The Lipkin–Meshkov–Glick model with 100 fermions: bounds from sums of squares

100 fermions occupy two 100-fold levels a distance 40 apart, in the multiplet of largest quasi-spin. They have the pair-scattering term −(S₊² + S₋²)/2, an exchange term 0.5 (S_x² + S_y²) and a one-body mixing −5 S_x. On the 101 states of S = 50, with [S_x, S_y] = iS_z,
H = −0.5 S_x² + 1.5 S_y² − 5 S_x + 40 S_z.
Bound the lowest eigenvalue E.

Bounds are rounded outwards (lower ones down, upper ones up). Gaps and percentages come from the printed numbers, unless stated otherwise.

A coherent state along the unit vector n has ⟨S_x²⟩ = 2475 n_x² + 25, so ⟨H⟩ = −1237.5 n_x² + 3712.5 n_y² − 250 n_x + 2000 n_z + 25. At n = (√0.4959, 0, −0.71), E ≤ −2184.7. At the unrounded minimum the curvatures of ⟨H⟩/S are 31.82 and 205.1, so harmonic fluctuations would lower its −2184.74 by (√205.1 − √31.82)²/4, to −2203.58 (uncertified). With m the projection on the unrounded best n, the states m = 49 and 48 lie 118 and 235 above m = 50, and |⟨50|H|48⟩| ≈ 61.6. Mixing m ≥ 48 gives E ≤ −2199.88, m ≥ 46 gives E ≤ −2203.03, m ≥ 42 gives E ≤ −2204.04 and m ≥ 34 gives E ≤ −2204.15.

Berezin–Lieb. H is an integral over coherent-state projectors, which resolve the identity, of a function found by S_x → 51 n_x and S_x² → 51·51.5 n_x² − 25.5. So E is at least that function's minimum on the sphere. The function is −1313.25 n_x² + 3939.75 n_y² − 255 n_x + 2040 n_z − 25.5. Adding 1489.2255 (n² − 1) and completing squares, E ≥ −25.5 − 1489.2255 − 127.5²/175.9755 − 1020²/1489.2255 ≥ −2305.8.

Real squares. Adding 0.57 times the Casimir S_x² + S_y² + S_z² = 2550 gives H + 1453.5 = 0.07 S_x² + 2.07 S_y² + 0.57 S_z² − 5 S_x + 40 S_z. Completing each square, E ≥ −1453.5 − 2.5²/0.07 − 20²/0.57 ≥ −2244.6. Equality would need the sharp values S_x ≈ 35.7, S_y = 0 and S_z ≈ −35.1, against ΔS_y ΔS_z ≥ |⟨S_x⟩|/2 ≈ 17.85.

Complex squares are positive too, and bring in the commutators:
A = 0.0576 S_x − 0.109 iS_y − 1.992, A†A = 0.00331776 S_x² + 0.011881 S_y² − 0.2294784 S_x + 0.0062784 S_z + 3.968064,
B = 0.5576 S_z − 1.016 iS_y + 19.9455, B†B = 1.032256 S_y² + 0.31091776 S_z² − 0.5665216 S_x + 22.2432216 S_z + 397.82297025.
With 0.5576 times the Casimir,
H + 1421.88 = 0.0576 S_x² + 2.0576 S_y² + 0.5576 S_z² − 5 S_x + 40 S_z = A†A/0.0576 + B†B/0.5576 + r S_y² − 1.992²/0.0576 − 19.9455²/0.5576,
where r = 2.0576 − 0.109²/0.0576 − 1.016²/0.5576 ≈ 8.4×10⁻⁵ > 0. So E ≥ −1421.88 − 1.992²/0.0576 − 19.9455²/0.5576 ≥ −2204.226.

Diagonalization gives E ≤ −2204.1534, which is about 19.4 below the best coherent state's −2184.74. Gaps are shares of that 19.4. The ground state's unrounded moments give ⟨A†A/0.0576⟩ ≈ 0.062, ⟨B†B/0.5576⟩ ≈ 0.0094 and ⟨r S_y²⟩ ≈ 0.00080. The harmonic estimate is too high by 3.0%. The best sums of squares of polynomials of degree d in the spin give these bounds, beside the (uncertified) moments of their dual solutions. Each row has its own certificate, which isn't printed, so d = 1 can beat the rounded squares above.
d | operators | E ≥ | gap | ⟨S_x²⟩ | ⟨S_y²⟩ | ⟨S_z²⟩ | ⟨S_x⟩ | ⟨S_z⟩ | time
1 | 4 | −2204.2250 | 0.37% | 1229.46 | 9.48 | 1311.05 | 34.58 | −35.77 | 20 ms
2 | 9 | −2204.1536 | 0.0010% | 1230.13 | 9.53 | 1310.33 | 34.58 | −35.76 | 70 ms
exact | – | −2204.1535 | – | 1230.13 | 9.53 | 1310.33 | 34.58 | −35.76 | –

For other spins, with the linear terms multiplied by S/50, the energy, that scale and each method's gap are below. The row S = 50 uses the figures above, and the others unrounded ones.
S | E ≤ | scale | Berezin–Lieb | real squares | d = 1 | d = 2
25/2 | −136.0 | 5.33 | 486% | 180% | 2.1% | 0.056%
25 | −548.3 | 9.99 | 513% | 199% | 0.75% | ≤0.01%
50 | −2204.1 | 19.4 | 524% | 208% | 0.37% | 0.0010%
100 | −8839.8 | 38.3 | 529% | 212% | 0.18% | ≤0.01%